Ranking eight arrangements of two electrons on four charges 5/4 at R = 1.5 bohr

Two electrons (three for doublets and quartets) move in the continuum around fixed charges Z = 5/4, 5/4, 5/4 and 5/4. In atomic units Ĥ is the sum of h = −∇²/2 − ΣZ/r for each electron and the Coulomb energies among the electrons and among the centres. With R = 1.5, the shapes are:
(a) X(1), X(2), X(3) and X(4) lie on a line in that order, with spacing R (D∞h)
(b) X(1), X(2), X(3) and X(4) lie on a line in that order, with spacings R, 2R/3 and R (D∞h)
(c) X(1), X(2), X(3) and X(4) lie on a line in that order, with spacings R, 3R/2 and R (D∞h)
(d) X(1), X(2), X(3) and X(4) lie on a line in that order, with spacings R, 2R and R (D∞h)
(e) X(2), X(3) and X(4) form an equilateral triangle, at a distance R from X(1) at its centre (D3h)
(f) X(1), X(2), X(3) and X(4) go round a square of side R (D4h, in the xy plane, with X(1) at (1.06, 0, 0))
(g) X(1), X(2), X(3) and X(4) form a regular tetrahedron of edge R (Td)
(h) X(1), X(2), X(3) and X(4) go round a rhombus of side R, whose angle at X(1) is 60° (D2h, in the xy plane, with X(1) at (1.30, 0, 0) and X(2) at (0, 0.75, 0))
How are their lowest singlets, triplets, doublets and quartets ordered?

Bounds are rounded outwards (lower ones down, upper ones up). Widths come from the printed bounds.

Each shape's own Coulomb energy, and certified bounds on its lowest one-electron levels, are:

shape | centres' energy | lower bounds on the levels of h
(a) | 3·(25/16)/1.5 + 2·(25/16)/3 + (25/16)/4.5 ≈ 4.514 | 1σg −2.9876, 1σu −2.5226, 2σg −1.9898
(b) | (25/16)/1 + 2·(25/16)/1.5 + 2·(25/16)/2.5 + (25/16)/4 ≈ 5.286 | 1σg −3.404, 1σu −2.572, 2σg −2.092
(c) | 2·(25/16)/1.5 + (25/16)/2.25 + 2·(25/16)/3.75 + (25/16)/5.25 ≈ 3.909 | 1σg −2.6088, 1σu −2.4339, 2σg −1.8564
(d) | 2·(25/16)/1.5 + (25/16)/3 + 2·(25/16)/4.5 + (25/16)/6 ≈ 3.559 | 1σg −2.4020, 1σu −2.3432, 2σg −1.7265
(e) | 3·(25/16)/1.5 + 3·(25/16)/2.598 ≈ 4.929 | 1a₁′ −3.2633, 1e′ −2.3797, 1a₂″ −1.7712
(f) | 4·(25/16)/1.5 + 2·(25/16)/2.121 ≈ 5.640 | 1a₁g −3.509, 1eu −2.598, 1a₂u −1.909
(g) | 6·(25/16)/1.5 = 6.25 | 1a₁ −3.826, 1t₂ −2.529, 2a₁ −1.627
(h) | 5·(25/16)/1.5 + (25/16)/2.598 ≈ 5.810 | 1ag −3.615, 1b₃u −2.673, 1b₂u −2.473

The electrons' repulsion is positive, so filling those levels gives a lower bound, called bare. Bazley's bound restores part of the repulsion, by the Cauchy–Schwarz inequality 1/r₁₂ ≥ (Q r₁₂ Q)⁻¹ on a set Q of orbital pairs. Correlated Gaussians give the upper bound. If that lies below Bazley's bound ρ on the next level of the same symmetry (or a later one, if several are treated together), their residual, weighted by the inverse kinetic energy, gives a third lower bound (Temple and Lehmann). The lowest singlet has no node and so is totally symmetric, while for other spins the lower bounds are taken over every symmetry and Gaussians are tried in the likeliest. The leading configurations' weights are uncertified. Energies below include the centres' own, unrounded. Each enclosure's width is divided by the difference between the table's highest and lowest upper bounds, and braces group overlapping enclosures.

singlet | lowest found | bare | Bazley | best enclosure | width
(a) | ¹Σg⁺ (1σg)² 89% | −1.462 | −0.801 | [−0.77463382, −0.77462500] | 0.0022%
(b) | ¹Σg⁺ (1σg)² 93% | −1.522 | −0.684 | [−0.64804927, −0.64804289] | 0.0016%
(c) | ¹Σg⁺ (1σg)² 74% | −1.309 | −0.858 | [−0.8465654, −0.8465511] | 0.0036%
(d) | ¹Σg⁺ (1σg)² 59% | −1.245 | −0.941 | [−0.9376421, −0.9376309] | 0.0028%
(e) | ¹A₁′ (1a₁′)² 95% | −1.598 | −0.838 | [−0.80627569, −0.80627390] | 0.00045%
(f) | ¹A₁g (1a₁g)² 96% | −1.379 | −0.633 | [−0.60591260, −0.60590855] | 0.0010%
(g) | ¹A₁ (1a₁)² 97% | −1.402 | −0.566 | [−0.53822018, −0.53821142] | 0.0022%
(h) | ¹Ag (1ag)² 96% | −1.421 | −0.627 | [−0.5982963, −0.5982663] | 0.0075%

So (d) < (c) < (e) < (a) < (b) < (f) < (h) < (g), with (d) the lowest of these by at least 0.0910655. Of 28 comparisons with the upper bounds, the bare bounds settle 0, Bazley's 27 and the best 28. Without the centres' energy the order is (g) < (h) < (f) < (b) < (e) < (a) < (c) < (d).

triplet | lowest found | bare | Bazley | best enclosure | width
(a) | ³Σu⁺ 1σg 1σu 97% | −0.997 | −0.578 | [−0.56781387, −0.56780709] | 0.00048%
(b) | ³Σu⁺ 1σg 1σu 98% | −0.690 | −0.194 | [−0.1879197, −0.1879093] | 0.00073%
(c) | ³Σu⁺ 1σg 1σu 98% | −1.134 | −0.813 | [−0.80791616, −0.80790946] | 0.00047%
(d) | ³Σu⁺ 1σg 1σu 99% | −1.187 | −0.936 | [−0.93302767, −0.93302373] | 0.00028%
(e) | ³E′ 1a₁′ 1e′ 98% | −0.714 | −0.216 | [−0.2084953, −0.2084829] | 0.00087%
(f) | ³Eu 1a₁g 1eu 99% | −0.468 | 0.063 | [0.0709232, 0.0709598] | 0.0026%
(g) | ³T₂ 1a₁ 1t₂ 99% | −0.105 | 0.478 | [0.4859819, 0.4860118] | 0.0021%
(h) | ³B₃u 1ag 1b₃u 99% | −0.479 | 0.053 | [0.0608795, 0.0609106] | 0.0022%

So (d) < (c) < (a) < (e) < (b) < (h) < (f) < (g), with (d) the lowest of these by at least 0.12510757. Of 28 comparisons with the upper bounds, the bare bounds settle 15, Bazley's 28 and the best 28. Without the centres' energy the order is (g) < (h) < (f) < (b) < (e) < (a) < (c) < (d).

doublet | lowest found | bare | Bazley | best enclosure | width
(b) | ²Σu⁺ | −4.094 | −2.214 | [−2.16517, −2.16223] | 0.56%
(c) | ²Σu⁺ | −3.743 | −2.394 | [−2.33996, −2.33618] | 0.73%
(d) | ²Σu⁺ | −3.589 | −2.391 | [−2.3577, −2.3388] | 3.6%
(e) | ²E′ | −3.978 | −2.186 | [−2.1494, −2.1369] | 2.4%
(f) | ²Eu | −3.977 | −2.068 | [−2.02475, −2.01789] | 1.3%
(g) | ²T₂ | −3.931 | −1.869 | [−1.8366, −1.8177] | 3.6%
(h) | ²B₃u | −4.094 | −2.150 | [−2.10370, −2.09798] | 1.1%

No doublet was sought for (a). For the others {(d), (c)} < (b) < (e) < (h) < (f) < (g). Of 21 comparisons with the upper bounds, the bare bounds settle 0, Bazley's 18 and the best 20. Without the centres' energy the order is (g) < (h) < (f) < (b) < (e) < (c) < (d).

quartet | lowest found | bare | Bazley | best enclosure | width
(b) | ⁴Σu⁺ | −2.782 | −1.463 | [−1.44388, −1.44245] | 0.14%
(c) | ⁴Σu⁺ | −2.991 | −1.916 | [−1.89024, −1.88803] | 0.22%
(d) | ⁴Σu⁺ | −2.913 | −1.950 | [−1.9377, −1.9258] | 1.2%
(e) | ⁴A₂′ | −3.094 | −1.702 | [−1.686136, −1.685300] | 0.084%
(f) | ⁴A₂g | −3.066 | −1.481 | [−1.46439, −1.46166] | 0.27%
(g) | ⁴T₁ | −2.634 | −0.950 | [−0.93452, −0.92779] | 0.67%
(h) | ⁴B₁g | −2.952 | −1.339 | [−1.31813, −1.31397] | 0.42%

No quartet was sought for (a). For the others (d) < (c) < (e) < (f) < (b) < (h) < (g), with (d) the lowest of these by at least 0.03556. Of 21 comparisons with the upper bounds, the bare bounds settle 0, Bazley's 20 and the best 21. Without the centres' energy the order is (g) < (h) < (f) < (b) < (e) < (c) < (d).